Energy bounds for the spin-½ XXZ chain with nickel-mean bonds

An infinite chain has spins Sₙ of length ½ (ħ = 1). A bond of type A adds −2 (SˣₙSˣₙ₊₁ + SʸₙSʸₙ₊₁) − SᶻₙSᶻₙ₊₁ to H, and one of type B adds SˣₙSˣₙ₊₁ + SʸₙSʸₙ₊₁ + 0.5 SᶻₙSᶻₙ₊₁. The letters are those of the infinite word that A → ABBB, B → A generates. Bound the ground-state energy per site, e.

Bounds are rounded outwards (lower ones down, upper ones up). Gaps come from the printed bounds.

The word begins ABBBAAAABBBABBBABBBABBBA. The letter counts transform by [[1, 1], [3, 0]], with leading eigenvalue (1 + √13)/2, so A and B have frequencies (−1 + √13)/6 and (7 − √13)/6. Counting longer words in the substituted ones gives theirs likewise. Share each term equally among the windows of three spins that hold it. H is the sum of the windows' operators, so e is at least the mean of their lowest levels.

bonds | frequency | operator | lowest level
AA | (−5 + 2√13)/9 | −(Sˣ₁Sˣ₂ + Sʸ₁Sʸ₂) − 0.5 Sᶻ₁Sᶻ₂ − (Sˣ₂Sˣ₃ + Sʸ₂Sʸ₃) − 0.5 Sᶻ₂Sᶻ₃ | (1 − √33)/8 ≈ −0.5931
AB | (7 − √13)/18 | −(Sˣ₁Sˣ₂ + Sʸ₁Sʸ₂) − 0.5 Sᶻ₁Sᶻ₂ + 0.5 (Sˣ₂Sˣ₃ + Sʸ₂Sʸ₃) + 0.25 Sᶻ₂Sᶻ₃ | −0.5005
BA | (7 − √13)/18 | 0.5 (Sˣ₁Sˣ₂ + Sʸ₁Sʸ₂) + 0.25 Sᶻ₁Sᶻ₂ − (Sˣ₂Sˣ₃ + Sʸ₂Sʸ₃) − 0.5 Sᶻ₂Sᶻ₃ | −0.5005
BB | (7 − √13)/9 | 0.5 (Sˣ₁Sˣ₂ + Sʸ₁Sʸ₂) + 0.25 Sᶻ₁Sᶻ₂ + 0.5 (Sˣ₂Sˣ₃ + Sʸ₂Sʸ₃) + 0.25 Sᶻ₂Sᶻ₃ | −(1 + √33)/16 ≈ −0.4215

So e ≥ −0.4935.

From above, cut the chain into blocks in symmetrized ground states, so that cut bonds average to zero. For example, open blocks have ground energies −0.750 for A, −0.625 for B, −1.820 for AAA, −1.656 for AAB, −1.492 for ABB, −1.500 for BAB and −1.356 for BBB. Optimized cuts give e ≤ −0.341 for blocks of up to 2 spins, −0.390 for 4, −0.412 for 6, −0.420 for 8, −0.425 for 10, −0.428 for 12 and −0.432 for 14. With up to six, the main blocks are BAAAA (24% of the spins), AAAAB (24%) and BAB (14%). After 8 substitutions A and B become blocks of 1159 and 508 spins that tile the chain with the frequencies of A and B. On them, matrix-product states of bond dimension 16 have energies of at most −517.74 and −225.89, so the mean energy over the mean length gives e ≤ −0.445.

In the optimized lower bounds below, each window may pass to the next any operator on their common spins, which can beat the shares printed above. A gap is the distance to −0.445, as a fraction of |e| ≈ 0.445.

spins | words | equal shares | gap | optimized | gap | time
3 | 4 | −0.4935 | 11% | −0.4935 | 11% | 0.1 s
4 | 7 | −0.516 | 16% | −0.492 | 11% | 0.3 s
5 | 9 | −0.478 | 7.4% | −0.465 | 4.5% | 0.6 s
6 | 10 | −0.487 | 9.4% | −0.464 | 4.3% | 2 s

Hence −0.464 ≤ e ≤ −0.445. The lower bound comes from the optimized windows of six spins in this table, by a separate certificate that is not printed.